A sum of squares for eight Majorana fermions with six couplings

The γᵢ are Hermitian, with γᵢγⱼ + γⱼγᵢ = 2δᵢⱼ, and act on 16 states, of both fermion parities. A string is a Hermitian product such as iγ₁γ₂, and squares to 1. Enclose the lowest eigenvalue E₀ of
  (a) H = −3γ₁γ₃γ₄γ₈ + γ₁γ₃γ₅γ₇ − 3γ₁γ₄γ₆γ₇ + 4γ₂γ₄γ₅γ₇ + 3γ₂γ₄γ₇γ₈ − 3γ₃γ₄γ₇γ₈
  (b) H = γ₁γ₃γ₄γ₈ − γ₁γ₃γ₅γ₇ + γ₁γ₄γ₆γ₇ − γ₂γ₄γ₅γ₇ + γ₂γ₄γ₇γ₈ + γ₃γ₄γ₇γ₈
  (c) H = −2γ₁γ₃γ₄γ₈ − 2γ₁γ₃γ₅γ₇ − 3γ₁γ₄γ₆γ₇ − γ₂γ₄γ₅γ₇ − 2γ₂γ₄γ₇γ₈ − γ₃γ₄γ₇γ₈

Bounds are rounded outwards (lower ones down, upper ones up). Unless stated otherwise, percentages come from the rounded numbers as printed.

(a) Giving each term its own lowest eigenvalue, E₀ ≥ −17. The aim is to write the energy as a constant plus squares A†A, whose means cannot be negative. Take
  A₁ = 2 + γ₁γ₃γ₅γ₇ + 3γ₂γ₄γ₇γ₈ − 2γ₂γ₃
    A₁†A₁ = 18 + 4γ₁γ₃γ₅γ₇ + 12γ₂γ₄γ₇γ₈ + 4γ₁γ₂γ₅γ₇ − 12γ₃γ₄γ₇γ₈
  A₂ = γ₁ + 4γ₄ − 3γ₂γ₅γ₇ − 2γ₁γ₃γ₈ − γ₃γ₄γ₈
    A₂†A₂ = 31 − 6γ₁γ₂γ₅γ₇ − 18γ₁γ₃γ₄γ₈ + 24γ₂γ₄γ₅γ₇
Let W = 3A₁†A₁ + 2A₂†A₂, and compare it with the energy term by term:
operator | coefficient in W | in 12H
γ₁γ₃γ₄γ₈ | 2·(−18) = −36 | −36
γ₁γ₃γ₅γ₇ | 3·4 = 12 | 12
γ₁γ₄γ₆γ₇ | 0 | −36
γ₂γ₄γ₅γ₇ | 2·24 = 48 | 48
γ₂γ₄γ₇γ₈ | 3·12 = 36 | 36
γ₃γ₄γ₇γ₈ | 3·(−12) = −36 | −36
γ₁γ₂γ₅γ₇ | 3·4 + 2·(−6) = 0 | 0
1 | 3·18 + 2·31 = 116 | 0
So 12H = W − 116 − 36γ₁γ₄γ₆γ₇. As ⟨W⟩ ≥ 0 and no string's mean exceeds 1 in size, E₀ ≥ (−116 − 36)/12 = −38/3 ≥ −12.6667.

For an upper bound, start from the state with γ₁γ₃γ₅γ₇ = γ₂γ₄γ₅γ₇ = −1, γ₁γ₄γ₆γ₇ = γ₃γ₄γ₇γ₈ = 1. With c = cos θ and s = sin θ, U = exp(iθG/2) has U†PU = cP + i·sPG if P anticommutes with G. Apply U in turn for
  G = iγ₁γ₇, c₁ = 12/13, s₁ = −5/13
  G = iγ₁γ₂γ₃γ₄γ₅γ₈, c₂ = 12/13, s₂ = −5/13
Only products of the fixed strings have nonzero means in the starting state, so ⟨γ₁γ₃γ₄γ₈⟩ = −s₁ = 5/13, ⟨γ₁γ₃γ₅γ₇⟩ = −c₂ = −12/13, ⟨γ₁γ₄γ₆γ₇⟩ = 1, ⟨γ₂γ₄γ₅γ₇⟩ = −c₁c₂ = −144/169, ⟨γ₂γ₄γ₇γ₈⟩ = s₂ = −5/13, ⟨γ₃γ₄γ₇γ₈⟩ = c₁c₂ = 144/169. This gives ⟨H⟩ = −3·(5/13) − 12/13 − 3 + 4·(−144/169) + 3·(−5/13) − 3·(144/169) = −2061/169 ≤ −12.1952.

Hence −12.6667 ≤ E₀ ≤ −12.1952, a gap of 3.9% of the trial energy's depth below the spectrum's mean (at 0). Numerically (uncertified) E₀ ≈ −12.5697, so the upper bound has 79% of the slack. Of the unrounded lower bound's slack in the ground state, in shares rounded to add up, the squares in turn hold 30%, 70%, and the leftover terms 0%.

(b) Term by term, E₀ ≥ −6. Take
  A₁ = 4 − 3γ₁γ₃γ₅γ₇ + 3γ₂γ₄γ₇γ₈ + 2γ₂γ₃
    A₁†A₁ = 38 − 24γ₁γ₃γ₅γ₇ + 24γ₂γ₄γ₇γ₈ + 12γ₁γ₂γ₅γ₇ + 12γ₃γ₄γ₇γ₈
  A₂ = 1 + 4γ₃γ₄γ₇γ₈ − 2γ₁γ₇ + 2γ₂γ₃γ₅γ₈ + γ₁γ₂γ₃γ₄γ₅γ₈
    A₂†A₂ = 26 + 8γ₃γ₄γ₇γ₈ + 4γ₂γ₃γ₅γ₈ + 16γ₁γ₃γ₄γ₈ − 16γ₂γ₄γ₅γ₇ − 8γ₁γ₂γ₅γ₇
Let W = 2A₁†A₁ + 3A₂†A₂:
operator | in W | in 48H
γ₁γ₃γ₄γ₈ | 3·16 = 48 | 48
γ₁γ₃γ₅γ₇ | 2·(−24) = −48 | −48
γ₁γ₄γ₆γ₇ | 0 | 48
γ₂γ₄γ₅γ₇ | 3·(−16) = −48 | −48
γ₂γ₄γ₇γ₈ | 2·24 = 48 | 48
γ₃γ₄γ₇γ₈ | 2·12 + 3·8 = 48 | 48
γ₁γ₂γ₅γ₇ | 2·12 + 3·(−8) = 0 | 0
γ₂γ₃γ₅γ₈ | 3·4 = 12 | 0
1 | 2·38 + 3·26 = 154 | 0
So 48H = W − 154 + 48γ₁γ₄γ₆γ₇ − 12γ₂γ₃γ₅γ₈. Thus E₀ ≥ (−154 − 48 − 12)/48 = −107/24 ≥ −4.4584.

For an upper bound, start from the state with γ₁γ₃γ₅γ₇ = γ₂γ₄γ₅γ₇ = 1, γ₁γ₄γ₆γ₇ = γ₃γ₄γ₇γ₈ = −1. Apply U in turn for
  G = iγ₁γ₇, c₁ = 15/17, s₁ = −8/17
  G = iγ₁γ₂γ₃γ₄γ₅γ₈, c₂ = 12/13, s₂ = 5/13
Then ⟨γ₁γ₃γ₄γ₈⟩ = s₁ = −8/17, ⟨γ₁γ₃γ₅γ₇⟩ = c₂ = 12/13, ⟨γ₁γ₄γ₆γ₇⟩ = −1, ⟨γ₂γ₄γ₅γ₇⟩ = c₁c₂ = 180/221, ⟨γ₂γ₄γ₇γ₈⟩ = −s₂ = −5/13, ⟨γ₃γ₄γ₇γ₈⟩ = −c₁c₂ = −180/221. This gives ⟨H⟩ = −8/17 − 12/13 − 1 − 180/221 − 5/13 − 180/221 = −974/221 ≤ −4.4072.

Hence −4.4584 ≤ E₀ ≤ −4.4072, a gap of 1.2% of the trial energy's depth below the spectrum's mean (at 0). Numerically E₀ ≈ −4.4495, so the upper bound has 83% of the slack. The squares hold 40%, 60%, and the leftover terms 0%.

(c) Term by term, E₀ ≥ −11. Take
  A₁ = 4 − 3γ₁γ₃γ₅γ₇ − 3γ₂γ₄γ₇γ₈ + γ₂γ₃
    A₁†A₁ = 35 − 24γ₁γ₃γ₅γ₇ − 24γ₂γ₄γ₇γ₈ + 6γ₁γ₂γ₅γ₇ − 6γ₃γ₄γ₇γ₈
  A₂ = 1 − 5γ₃γ₄γ₇γ₈ − 4γ₁γ₇ − 2γ₂γ₃γ₅γ₈ − γ₁γ₂γ₃γ₄γ₅γ₈
    A₂†A₂ = 47 − 10γ₃γ₄γ₇γ₈ − 4γ₂γ₃γ₅γ₈ − 40γ₁γ₃γ₄γ₈ − 20γ₂γ₄γ₅γ₇ − 10γ₁γ₂γ₅γ₇
Let W = 5A₁†A₁ + 3A₂†A₂:
operator | in W | in 60H
γ₁γ₃γ₄γ₈ | 3·(−40) = −120 | −120
γ₁γ₃γ₅γ₇ | 5·(−24) = −120 | −120
γ₁γ₄γ₆γ₇ | 0 | −180
γ₂γ₄γ₅γ₇ | 3·(−20) = −60 | −60
γ₂γ₄γ₇γ₈ | 5·(−24) = −120 | −120
γ₃γ₄γ₇γ₈ | 5·(−6) + 3·(−10) = −60 | −60
γ₁γ₂γ₅γ₇ | 5·6 + 3·(−10) = 0 | 0
γ₂γ₃γ₅γ₈ | 3·(−4) = −12 | 0
1 | 5·35 + 3·47 = 316 | 0
So 60H = W − 316 − 180γ₁γ₄γ₆γ₇ + 12γ₂γ₃γ₅γ₈. Thus E₀ ≥ (−316 − 180 − 12)/60 = −127/15 ≥ −8.4667.

For an upper bound, start from the uniform mixture with γ₁γ₃γ₅γ₇ = γ₁γ₄γ₆γ₇ = γ₁γ₃γ₄γ₈ = 1. Apply U in turn for
  G = iγ₁γ₂γ₃γ₄γ₅γ₈, c₁ = 21/29, s₁ = −20/29
  G = iγ₁γ₇, c₂ = 24/25, s₂ = 7/25
  G = iγ₁γ₂γ₃γ₅γ₇γ₈, c₃ = 24/25, s₃ = 7/25
Then ⟨γ₁γ₃γ₄γ₈⟩ = c₂c₃ = 576/625, ⟨γ₁γ₃γ₅γ₇⟩ = c₁ = 21/29, ⟨γ₁γ₄γ₆γ₇⟩ = 1, ⟨γ₂γ₄γ₅γ₇⟩ = c₂s₃ = 168/625, ⟨γ₂γ₄γ₇γ₈⟩ = −s₁c₂c₃ = 2304/3625, ⟨γ₃γ₄γ₇γ₈⟩ = s₂c₃ = 168/625. This gives ⟨H⟩ = −2·(576/625) − 2·(21/29) − 3 − 168/625 − 2·(2304/3625) − 168/625 ≤ −8.1002.

Hence −8.4667 ≤ E₀ ≤ −8.1002, a gap of 4.5% of the trial energy's depth below the spectrum's mean (at 0). Numerically E₀ ≈ −8.4641, so the upper bound has over 99% of the slack. The squares hold 63%, 37%, and the leftover terms 0%.